Zero-point energy of HCS⁺ with the exact kinetic energy

In HCS⁺, let ρ₁ and ρ₂ be the vectors from the central C to H and S, in units of 1.082 and 1.471 Å, and θ the angle between them. Put uᵢ = 1/|ρᵢ|, zᵢ = 1 − uᵢ and d = cos θ + 1. With the commonest isotopes and the centre of mass removed, in cm⁻¹,

H = −14.29∇₁² − 0.2437∇₂² − (1.095∇₁ + 0.8057∇₂)² + V₁ + V₂ + (14.29u₁² + 0.2437u₂²)(1190d + 920d²) + W,
V₁ = 168000z₁² + 11000z₁³ + 20000z₁⁶,
V₂ = 647000z₂² − 944000z₂³ + 50000000z₂⁶,
W = −18000z₁z₂.

The potential was fitted to B3LYP/def2-TZVPP gradients near equilibrium, except for the sixth powers, which were added to keep each Vᵢ above most of its quadratic term. The rounded numbers define H. Bound the lowest of its levels E₀ ≤ E₁ ≤ … with zero angular momentum. All claims are about this model, not about experiment.

Bounds, including any figure marked "at least", are rounded outwards (lower ones down, upper ones up), and the coefficients of inequalities in the safe direction. Gaps and percentages come from the printed bounds.

Three steps lead to a solvable operator below H. The term with the sum of gradients is the central C atom's kinetic energy, which is nonnegative and is dropped. By Sturm's theorem V₁ ≥ 163000z₁² and V₂ ≥ 528000z₂². And completing squares, −18000z₁z₂ ≥ −2420z₁² − 33500z₂².

At zero angular momentum ψ depends only on the lengths ρᵢ and on c = cos θ, and on ρ₁ρ₂ψ each −∇ᵢ² acts as −∂²/∂ρᵢ² + uᵢ²L², with L² = −∂_c(1 − c²)∂_c. What is left therefore separates, since both bonds see the same angular operator L² + 1190d + 920d². Its lowest levels λ are at least 49.02 and 149.88, as found in Legendre polynomials with the potential among high degrees replaced by its minimum.

Each bond is then a Kratzer problem k(−∂²/∂ρ² + λu²) + Dz², with levels D(1 − g/n²) for g = D/k and n = v + ½ + √(g + λ + ¼), v = 0, 1, …. For C–H, k = 14.29 and D = 163000 − 2420 = 160580, so g ≈ 11237.2 and the lowest has n − √g ≈ 0.732139 and an energy of at least 2195.35. For C–S, k = 0.2437 and D = 528000 − 33500 = 494500, so g ≈ 2029130 and the lowest has n − √g ≈ 0.517294 and an energy of at least 358.95. Adding the two bonds' energies at the same λ, for quanta (v₁, v₂, angular), gives E₀ ≥ 2554.3 from (0, 0, 0), E₁ ≥ 3247.11 from (0, 1, 0), E₂ ≥ 3938.46 from (0, 2, 0) and E₃ ≥ 3975.16 from (0, 0, 1) (100 ms).

That bound on E₀ is 580 under the best upper bound below, or 19% of E₀. In the best trial state below (uncertified), the central atom's kinetic energy accounts for 396 of it, the lowered stretching curves for 91 and the cross terms for 33; the other 60 is gained by relaxing the state.

Temple's inequality needs a bound on E₁ above E₀ ≈ 3134.6, and 3247.11 leaves a margin of only 110. Call the separable operator H₀. The levels of H₀ + t(H − H₀) rise with t, so a lower bound at one t holds at all larger t, and for H. If at some t a level's Ritz value is under the known bound on the next, Lehmann's method bounds that level and all lower ones from below. Starting from the separable state (0, 2, 0), with 520 functions (25 s):

t | known | Ritz value of the level beneath, at this t | new bounds
0.42 | E₂ ≥ 3938.46 | 3873.7 | E₁ ≥ 3873.6

Now take ρ₁^104.4 exp(−104ρ₁) ρ₂^852.1 exp(−851ρ₂) (1 − cos θ)^44 times a polynomial in ρ₁, ρ₂ and cos θ. All integrals are rational multiples of its norm (3.3 s). The Ritz energy ε is an upper bound, and with E₁ ≥ 3873.6 and the variance σ², Temple's lower bound is ε − σ²/(3873.6 − ε), provided that the denominator is positive.

degree | functions | ε | σ² | Temple's bound | gap/E₀
0 | 1 | 3147 | 53860 | 3072 | 2.4%
2 | 10 | 3135.0 | 1731 | 3132.5 | 0.080%
4 | 35 | 3134.615 | 51.22 | 3134.544 | 0.0023%
6 | 84 | 3134.60865 | 0.7380 | 3134.60764 | 3.2×10⁻⁵%
8 | 165 | 3134.60860 | 0.007992 | 3134.60858 | 6.4×10⁻⁷%

So 3134.60858 ≤ E₀ ≤ 3134.60860 for HCS⁺. The harmonic frequencies of this H are 3264.0, 1459.1, 792.3 and 792.3, and half their sum, 3153.85, is too high by at least 19. The best state has ⟨z₁⟩ = 0.0136, ⟨z₂⟩ = 0.00269 and ⟨d⟩ = 0.022, uncertified.

Gaps and ratios use the printed bounds unless stated. Intermediate decimals and uncertified values are each rounded from full precision, but the half sum and the gain from relaxing use the printed ones. The final lower bound is the row of degree 8.